Adding strictly correlated electrons to 8 sites of a square lattice

A finite lattice model has any number of electrons, at most one per site. The sites are A (0,0), B (1,0), C (0,1), D (1,1), E (2,1), F (0,2), G (1,2), H (2,2):

  A B
  C D E
  F G H

The screened pair energy 200 exp(−r/2)/r is rounded to w = 121, 70, 37, 29, 17 at squared distances r² = 1, 2, 4, 5, 8. For 0 ≤ x ≤ 0.8 the mean occupations are ρ = A 0.7, B 0.5, C 0.5, D 0.7, E 0.8, F 0.2 + x, G x, H x. A plan is a mixture of configurations (lists of occupied sites) with these means, and V(x) is the least mean repulsion of any plan.

The pair energies are
    B   C   D   E   F   G   H
A 121 121  70  29  37  29  17
B      70 121  70  29  37  29
C         121  37 121  70  29
D             121  70 121  70
E                  29  70 121
F                     121  37
G                         121

Lower bounds. For a potential u on the sites, let c be the least of repulsion minus summed u over the 256 configurations. Averaging over a plan gives V(x) ≥ c + Σ u_i ρ_i(x), a line of slope u_F + u_G + u_H. Each u below is optimal at the stated x, and a configuration that attains c is in brackets.
1. At x = 0, u = (271, 279, 279, 330, 195, 136, 177, 124) has c = 448 − 1024 = −576 (ABCE) and Σuρ = 882.9 + 437x, so V ≥ 306.9 + 437x.
2. At x = 0.8, u = (325, 345, 429, 521, 378, 345, 462, 366) has c = 971 − 2305 = −1334 (ABCEGH) and Σuρ = 1350.6 + 1173x, so V ≥ 16.6 + 1173x.
3. Lines 1 and 2 cross at x ≈ 0.39, where u = (300, 308, 396, 443, 308, 261, 298, 245) has c = 654 − 1610 = −956 (ABCEG) and Σuρ = 1170.7 + 804x, so V ≥ 214.7 + 804x.
4. Lines 1 and 3 cross at x ≈ 0.25, where u = (300, 312, 312, 404, 308, 169, 247, 237) has c = 654 − 1479 = −825 (ABCEG) and Σuρ = 1085 + 653x, so V ≥ 260 + 653x.
5. Lines 2 and 3 cross at x ≈ 0.54, where u = (317, 337, 409, 472, 337, 317, 413, 317) has c = 971 − 2130 = −1159 (ABCEGH) and Σuρ = 1258.3 + 1047x, so V ≥ 99.3 + 1047x.
6. Lines 1 and 4 cross at x ≈ 0.22, where u = (300, 312, 312, 363, 267, 169, 206, 196) has c = 654 − 1397 = −743 (ABCEG) and Σuρ = 1023.5 + 571x, so V ≥ 280.5 + 571x.
7. Lines 3 and 4 cross at x = 0.3, where u = (300, 312, 396, 447, 308, 257, 294, 241) has c = 654 − 1610 = −956 (ABCEG) and Σuρ = 1174.7 + 792x, so V ≥ 218.7 + 792x.
8. Lines 3 and 5 cross at x ≈ 0.47, where u = (300, 304, 396, 439, 304, 300, 337, 245) has c = 654 − 1641 = −987 (ABCEG) and Σuρ = 1170.5 + 882x, so V ≥ 183.5 + 882x.
9. Lines 2 and 5 cross at x ≈ 0.66, where u = (329, 341, 429, 484, 345, 349, 433, 337) has c = 971 − 2214 = −1243 (ABCEGH) and Σuρ = 1299.9 + 1119x, so V ≥ 56.9 + 1119x.
10. Lines 1 and 6 cross at x ≈ 0.20, where u = (271, 283, 283, 334, 199, 140, 177, 128) has c = 448 − 1036 = −588 (ABCE) and Σuρ = 893.7 + 445x, so V ≥ 305.7 + 445x.
11. Lines 4 and 7 cross at x ≈ 0.30, where u = (300, 312, 312, 404, 308, 173, 251, 241) has c = 654 − 1483 = −829 (ABCEG) and Σuρ = 1085.8 + 665x, so V ≥ 256.8 + 665x.
12. Lines 5 and 8 cross at x ≈ 0.51, where u = (300, 320, 392, 455, 320, 300, 396, 300) has c = 654 − 1728 = −1074 (ABCEG) and Σuρ = 1200.5 + 996x, so V ≥ 126.5 + 996x.
13. Lines 5 and 9 cross at x ≈ 0.59, where u = (321, 341, 417, 480, 341, 325, 417, 321) has c = 971 − 2158 = −1187 (ABCEGH) and Σuρ = 1277.5 + 1063x, so V ≥ 90.5 + 1063x.
14. Lines 2 and 9 cross at x ≈ 0.75, where u = (325, 345, 429, 496, 353, 345, 437, 341) has c = 971 − 2230 = −1259 (ABCEGH) and Σuρ = 1313.1 + 1123x, so V ≥ 54.1 + 1123x.

Upper bounds. At both ends, and wherever the highest line changes, a plan attains it:
x = 0: 0.3 ADE + 0.2 ABCE + 0.2 ADEF + 0.2 BCD + 0.1 BCE costs 0.3·220 + 0.2·448 + 0.2·356 + 0.2·312 + 0.1·177 = 306.9.
Lines 1 and 10, x = 1.2/8 = 0.15: 0.35 ADEF + 0.15 ABDH + 0.15 ACDE + 0.15 BCEG + 0.1 BCE + 0.05 ABCE + 0.05 BCD costs 0.35·356 + 0.15·428 + 0.15·499 + 0.15·354 + 0.1·177 + 0.05·448 + 0.05·312 = 372.45.
Lines 10 and 6, x = 25.2/126 = 0.2: 0.4 ADEF + 0.2 BCEG + 0.1 ABCE + 0.1 ABDH + 0.1 ACDE + 0.1 BCDH costs 0.4·356 + 0.2·354 + 0.1·448 + 0.1·428 + 0.1·499 + 0.1·440 = 394.7.
Lines 6 and 4, x = 20.5/82 = 0.25: 0.45 ADEF + 0.15 BCDH + 0.15 BCEG + 0.1 ABCEG + 0.05 ABCEH + 0.05 ABDH + 0.05 ACDE costs 0.45·356 + 0.15·440 + 0.15·354 + 0.1·654 + 0.05·644 + 0.05·428 + 0.05·499 = 423.25.
Lines 4 and 11, x = 3.2/12 = 4/15: 7/15 ADEF + 1/6 BCDH + 2/15 ABCEG + 2/15 BCEG + 1/30 ABCEH + 1/30 ABDH + 1/30 ACDEH costs (7/15)·356 + (1/6)·440 + (2/15)·654 + (2/15)·354 + (1/30)·644 + (1/30)·428 + (1/30)·736 = 6512/15.
Lines 11 and 7, x = 38.1/127 = 0.3: 0.4 ADEF + 0.2 BCEG + 0.1 ABCEG + 0.1 ABDFH + 0.1 ACDEH + 0.1 BCDH costs 0.4·356 + 0.2·354 + 0.1·654 + 0.1·601 + 0.1·736 + 0.1·440 = 456.3.
Lines 7 and 3, x = 4/12 = 1/3: 1/3 ADEF + 4/15 BCEG + 1/6 ABDFH + 2/15 ACDEH + 1/30 ABCEG + 1/30 ACDEG + 1/30 BCDFH costs (1/3)·356 + (4/15)·354 + (1/6)·601 + (2/15)·736 + (1/30)·654 + (1/30)·789 + (1/30)·697 = 482.7.
Lines 3 and 8, x = 31.2/78 = 0.4: 0.2 ADEF + 0.2 ADEFH + 0.2 BCEG + 0.1 ABCEG + 0.1 ABDFH + 0.1 ACDEG + 0.1 BCDFH costs 0.2·356 + 0.2·601 + 0.2·354 + 0.1·654 + 0.1·601 + 0.1·789 + 0.1·697 = 536.3.
Lines 8 and 12, x = 57/114 = 0.5: 0.3 ADEFH + 0.2 ABDFH + 0.2 ACDEG + 0.2 BCEFG + 0.1 BCEG costs 0.3·601 + 0.2·601 + 0.2·789 + 0.2·654 + 0.1·354 = 624.5.
Lines 12 and 5, x = 27.2/51 = 8/15: 4/15 ADEFH + 7/30 BCEFG + 0.2 ABDFH + 0.2 ACDEG + 1/15 BCEGH + 1/30 ADEFG costs (4/15)·601 + (7/30)·654 + 0.2·601 + 0.2·789 + (1/15)·654 + (1/30)·697 = 657.7.
Lines 5 and 13, x = 8.8/16 = 0.55: 0.3 ADEFH + 0.25 BCEFG + 0.15 ABDFH + 0.15 ACDEG + 0.05 ABCEGH + 0.05 ADEFG + 0.05 BCDGH costs 0.3·601 + 0.25·654 + 0.15·601 + 0.15·789 + 0.05·971 + 0.05·697 + 0.05·789 = 675.15.
Lines 13 and 9, x = 33.6/56 = 0.6: 0.3 ADEFG + 0.2 ABCEGH + 0.2 ADEFH + 0.2 BCDFH + 0.1 BCEFG costs 0.3·697 + 0.2·971 + 0.2·601 + 0.2·697 + 0.1·654 = 728.3.
Lines 9 and 14, x = 2.8/4 = 0.7: 0.3 ADEFG + 0.2 BCEFGH + 0.1 ABCEGH + 0.1 ABDFGH + 0.1 ACDEFH + 0.1 ADEFH + 0.1 BCDFH costs 0.3·697 + 0.2·991 + 0.1·971 + 0.1·1030 + 0.1·1030 + 0.1·601 + 0.1·697 = 840.2.
Lines 14 and 2, x = 37.5/50 = 0.75: 0.275 BCEFGH + 0.25 ADEFG + 0.175 ABDFGH + 0.175 ACDEFH + 0.075 ADEFH + 0.025 ABCEGH + 0.025 BCDGH costs 0.275·991 + 0.25·697 + 0.175·1030 + 0.175·1030 + 0.075·601 + 0.025·971 + 0.025·789 = 896.35.
x = 0.8: 0.3 BCEFGH + 0.2 ABDFGH + 0.2 ACDEFH + 0.2 ADEFG + 0.1 ADEFGH costs 0.3·991 + 0.2·1030 + 0.2·1030 + 0.2·697 + 0.1·1063 = 955.
Mixing neighbouring plans attains it in between, so V is exact throughout. Its greatest sag below its end-to-end chord is 94.65, and relative to that the largest gap was 56% with 2 lines, 16% with 3 or 4, 6.2% with 5 to 7, 5.1% with 8, 1.2% with 9 to 11, 0.66% with 12 and 0.20% with 13.

At a kink two potentials are optimal, so their difference stops a combination of counts n from fluctuating:
x | slope | in every optimal plan
0.15 | 437 → 445 | n(BCDEFH) = 3
0.2 | 445 → 571 | 68n(EH) + 29n(ABCDFG) = 155
0.25 | 571 → 653 | n(DEGH) = 2
4/15 | 653 → 665 | n(FGH) = 1
0.3 | 665 → 792 | 84n(CF) + 43n(DG) = 127
1/3 | 792 → 804 | n(FGH) − n(BD) = 0
0.4 | 804 → 882 | 39n(FG) − 4n(BDE) = 31
0.5 | 882 → 996 | 59n(G) + 55n(H) + 16n(BDE) − 4n(C) = 87, and also n(CH) = 1
8/15 | 996 → 1047 | n(ABCDEFGH) = 5
0.55 | 1047 → 1063 | 2n(CDF) + n(ABEGH) = 7
0.6 | 1063 → 1119 | 6n(F) + 4n(GH) + 3n(C) + 2n(A) + n(DE) = 14, and also n(ACF) = 2
0.7 | 1119 → 1123 | 3n(D) + 2n(E) + n(BGH) − n(AF) = 4
0.75 | 1123 → 1173 | n(DEGH) = 3
For any bias b between 665 and 792, V(x) − bx is least at x = 0.3. Of the slope's overall rise of 736, the kinks where the total number is sharp carry 126 at x = 0.2 (four electrons) and 51 at x = 8/15 (five electrons).